56 spin-polarized electrons in a three-dimensional parabolic dot

N = 56 spin-polarized electrons have H = Σ½(pᵢ² + rᵢ²) + ΣV(rᵢⱼ) on ℝ³, in oscillator units, with V = 1/r for each of 1540 pair distances r. This is Hooke's atom with ω = 1 in atomic units. E is the ground-state energy.

Bounds are rounded outwards (lower ones down, upper ones up), and the constants in the tangent and Onsager bounds in the safe direction. Gaps come from the printed numbers.

Filling shells gives 1 × 1.5 + 3 × 2.5 + 6 × 3.5 + 10 × 4.5 + 15 × 5.5 + 21 × 6.5 = 294 for V = 0, of which 292.5 is internal. Keeping fractions x of the internal kinetic energy and y of the trap leaves 292.5√(xy).

Tangent: convexity in r² gives 1/r ≥ 3/(2 × 4.35) − r²/(2 × 4.35³). Over 1540 pairs that uses 56 × 1/4.35³ ≤ 0.680331 of the trap, so E ≥ 1.5 + 292.5√0.319669 + 2310/4.35, at least 697.91.

Pairs: give them 0.05 of the kinetic energy and 0.7 of the trap, as 0.1p²/56 + 0.7r²/112 + 1/r each. Its levels are certified to be at least 0.3541 in odd states. So E ≥ 1.5 + 292.5√(0.95 × 0.3) + 1540 × 0.3541 ≥ 702.96. Giving them everything, as Hall and Post do, yields 661.23.

Onsager: centre a countercharge 56 on the centre of mass, ρ = 0, filling a ball of radius 4.25. Its potential is at least 84(1 − ρ²/54.1875)/4.25, and its self-energy is 1881.6/4.25. Spreading each electron in a ball of radius 4.25/∛56 costs at most 0.9∛56/4.25. As field energy is positive, ΣV + 0.72950 × ½Σρᵢ² ≥ 1 × (664.094 − 45.371) up to rounding, so E ≥ 1.5 + 292.5√0.27050 + 618.723, at least 772.35.

From above, take the closed-shell determinant at internal frequency Ω. By relative quanta q, with 1/r in units of √(Ω/2π):
q | pairs | ⟨1/r⟩ | product
1 | 22953/64 | 4/3 | 478.188
3 | 8155/16 | 1 | 509.688
5 | 13083/32 | 5/6 | 340.703
7 | 3339/16 | 35/48 | 152.168
9 | 3465/64 | 21/32 | 35.530
The sum is 1516.277, so the energy is 1.5 + 146.25(Ω + 1/Ω) + 604.907√Ω, and Ω = 0.51 gives E ≤ 794.85.

Relative to the shift 794.85 − 294, the gaps are 19% for the tangent, 18% for pairs and 4.5% for Onsager, so 772.35 ≤ E ≤ 794.85.

For other N:
N | free | tangent point | tangent bound | radius | Onsager | Ω | upper
28 | 119 | 3.65 | 233.37 | 3.55 | 250.57 | 0.6 | 260.26
55 | 287.5 | 4.35 | 678.31 | 4.25 | 750.08 | 0.51 | 772.19
57 | 301.5 | 4.35 | 718.20 | 4.25 | 795.29 | 0.5 | 818.42
112 | 742 | 5.25 | 2129.53 | 5.15 | 2413.50 | 0.42 | 2467.53